Delsarte–Yudin bounds for 62 particles on the sphere S⁴ with the Riesz repulsion 1/r⁵

N = 62 classical particles lie on the unit sphere in ℝ⁵, and r is the chord between two. The energy E sums 1/r⁵ over all 1891 pairs, and E₀ is its minimum.

Bounds are rounded outwards (lower ones down, upper ones up). Gaps come from the printed bounds, and shares of the gap are rounded so that they add up.

With t = x·y = 1 − r²/2, a pair has f(t) = 1/(2 − 2t)^(5/2). The zonal polynomials of S⁴ are P₁ = t, P₂ = (5t² − 1)/4, P₃ = (7t³ − 3t)/4, P₄ = (21t⁴ − 14t² + 1)/8, P₅ = (33t⁵ − 30t³ + 5t)/8, P₆ = (429t⁶ − 495t⁴ + 135t² − 5)/64, … By the addition theorem, each structure factor S_k = 1 + (1/31) Σ_pairs P_k(t) is a sum of squares. For h = Σ c_k P_k,
E = 1922 c₀ − 31 h(1) + Σ_pairs (f − h) + 31 Σ_(k≥1) c_k S_k,
so E₀ ≥ 1922 c₀ − 31 h(1) if h ≤ f and c₁, c₂, … ≥ 0.

Where should h touch f? The uniform moments are ⟨t^j⟩ = 0, 1/5, 0, 3/35, 0, 1/21, 0, … If S₁ to S_m vanished, a particle's 61 partners would have Σ t^j = 62⟨t^j⟩ − 1 = −1, 57/5, −1, 151/35, −1, 41/21, −1, … up to j = m. Rule m, the Gauss or Radau quadrature for these sums, puts w partners at each root t of a polynomial. As f's derivatives are nonnegative, its Hermite interpolant there is an h ≤ f. Each has c_k ≥ 0, and proves E₀ ≥ 31 Σ w f. The last column is the rule's own 1 + Σ w P_(m+1)(t), which no real configuration can make negative. All entries are calculated from the unrounded t and w.
m | polynomial | t (w) | f(t) | lower bound | S_(m+1)
1 | 61t + 1 | −0.016 (61) | 0.1697 | 320 | −14
2 | (t + 1)(75t − 13) | −1 (9.86), 0.173 (51.14) | 0.03125, 0.2845 | 460 | −15
3 | 70t² + 5t − 13 | −0.468 (29.14), 0.397 (31.86) | 0.06769, 0.6253 | 678 | −5.6
4 | (t + 1)(91t² − 16t − 13) | −1 (2.77), −0.300 (33.43), 0.476 (24.8) | 0.03125, 0.09172, 0.8893 | 781 | −5.1
5 | 147t³ + 35t² − 53t − 5 | −0.689 (11.99), −0.091 (30.49), 0.542 (18.52) | 0.04765, 0.1422, 1.248 | 868.2 | −1.3
6 | (t + 1)(84t³ + 7t² − 28t − 1) | −1 (0.74), −0.603 (14.6), −0.036 (28.45), 0.555 (17.21) | 0.03125, 0.05432, 0.1620, 1.341 | 883.8 | 1.3
At m = 7, 63t⁴ + 105t³ − 7t² − 35t − 2 has a root outside (−1, 1). Rule 6 has S₈ = 5.3, S₉ = −0.82, S₁₀ = −0.51, S₁₁ = 0.71, S₁₂ = 2.0.

For an explicit h of degree 5, round the nodes to −0.7, −0.7, −0.1, −0.1, 0.55, 0.55 (doubled where h is tangent). Calculated unrounded and shown to 4 decimals, f's divided differences are
order 0: 0.0469, 0.0469, 0.1393, 0.1393, 1.3013, 1.3013
order 1: 0.069, 0.154, 0.3166, 1.7878, 7.2297
order 2: 0.1416, 0.271, 2.2634, 8.3722
order 3: 0.2156, 1.5939, 9.3982
order 4: 1.1026, 6.2435
order 5: 4.1127
h = 0.0469 + 0.069(t + 0.7) + 0.1416(t + 0.7)² + 0.2156(t + 0.7)²(t + 0.1) + 1.1026(t + 0.7)²(t + 0.1)² + 4.1127(t + 0.7)²(t + 0.1)²(t − 0.55)
= 0.1695 + 0.2934t + 0.0214t² + 1.5685t³ + 5.421t⁴ + 4.1127t⁵
= 0.6384 + 1.9449 P₁ + 2.9083 P₂ + 3.0328 P₃ + 2.0651 P₄ + 0.997 P₅.
Here f − h = (t + 0.7)²(t + 0.1)²(t − 0.55)² f⁽⁶⁾(ξ)/720 ≥ 0, h(1) = 11.5865 and E₀ ≥ 867.

Rule 6 violates S₉ ≥ 0. Linear programs go further, with h ≤ f proved in interval arithmetic.
degree | k > 6 held at S_k ≈ 0 | nearest shells t (w) with w ≥ 0.01, uncertified | lower bound | next S_k ≤ −0.002 (k ≤ 22) | seconds
9 | 9 | −0.589 (14.6), −0.031 (28.15), 0.556 (17.13) | 884.5 | S₁₀ = −1.3 | 0.04
10 | 9, 10 | −0.404 (8.34), −0.008 (25.84), 0.558 (16.87) | 886.5 | S₁₁ = −0.35 | 0.05
11 | 9, 10, 11 | −0.332 (8.08), 0.002 (24.53), 0.559 (16.8) | 886.9 | – | 0.06

The best of 1000 numerical descents has, numerically, 21 kinds of site, with t from −1 to 0.651. Its verified energy gives 886.9 ≤ E₀ ≤ 904.8. Relative to the upper bound, the gap is 65% at degree 1, 49% at 2, 25% at 3, 14% at 4, 4.0% at 5, 2.3% at 6, 2.2% at 9, 2.0% at 10 and 2.0% at 11.

Of the remaining gap of 17.9, Σ (f − h) supplies 56.8% (all shares are uncertified, and from unrounded values). Here the trial's pairs are assigned to the relaxed optimum's nearest shell in t:
r | partners, relaxed | partners, trial | share of gap
0.939 | 16.8 | 17.81 | 50.3%
1.413 | 24.5 | 23.77 | 4.9%
1.632 | 8.08 | 7.35 | 0.5%
1.817 | 10.9 | 11.45 | 1.0%
1.991 | 0.67 | 0.61 | 0.1%
The S_k supply 43.2%. Forbidding P_k at degree 11 adds the last column to the relative gap. A 0 means zero within the solvers' tolerance.
k | c_k | relaxed S_k | trial S_k | share of gap | loss
1 | 2.08 | 0 | 4.0×10⁻⁸ | under 0.1% | 85%
2 | 3.22 | 0 | 3.4×10⁻⁵ | under 0.1% | 58%
3 | 3.42 | 0 | 0.00086 | 0.5% | 41%
4 | 2.65 | 0 | 0.012 | 5.8% | 22%
5 | 1.44 | 0 | 0.012 | 3.1% | 10%
6 | 0.445 | 0 | 0.24 | 18.9% | 1.2%
7 | 0 | 1.7 | 1.8 | 0% | 0
8 | 0 | 4.1 | 3.1 | 0% | 0
9 | 0.103 | 0 | 0.37 | 6.7% | 0.16%
10 | 0.120 | 0 | 0.14 | 2.9% | 0.27%
11 | 0.0502 | 0 | 0.60 | 5.3% | 0.052%

No slack term can exceed the gap, so a ground state has every r ≥ 0.52 (by interval bounds on the last f − h; the trial's least is 0.836) and S₁ ≤ 17.9/(31c₁) ≤ 0.28, or |Σx| ≤ 4.2.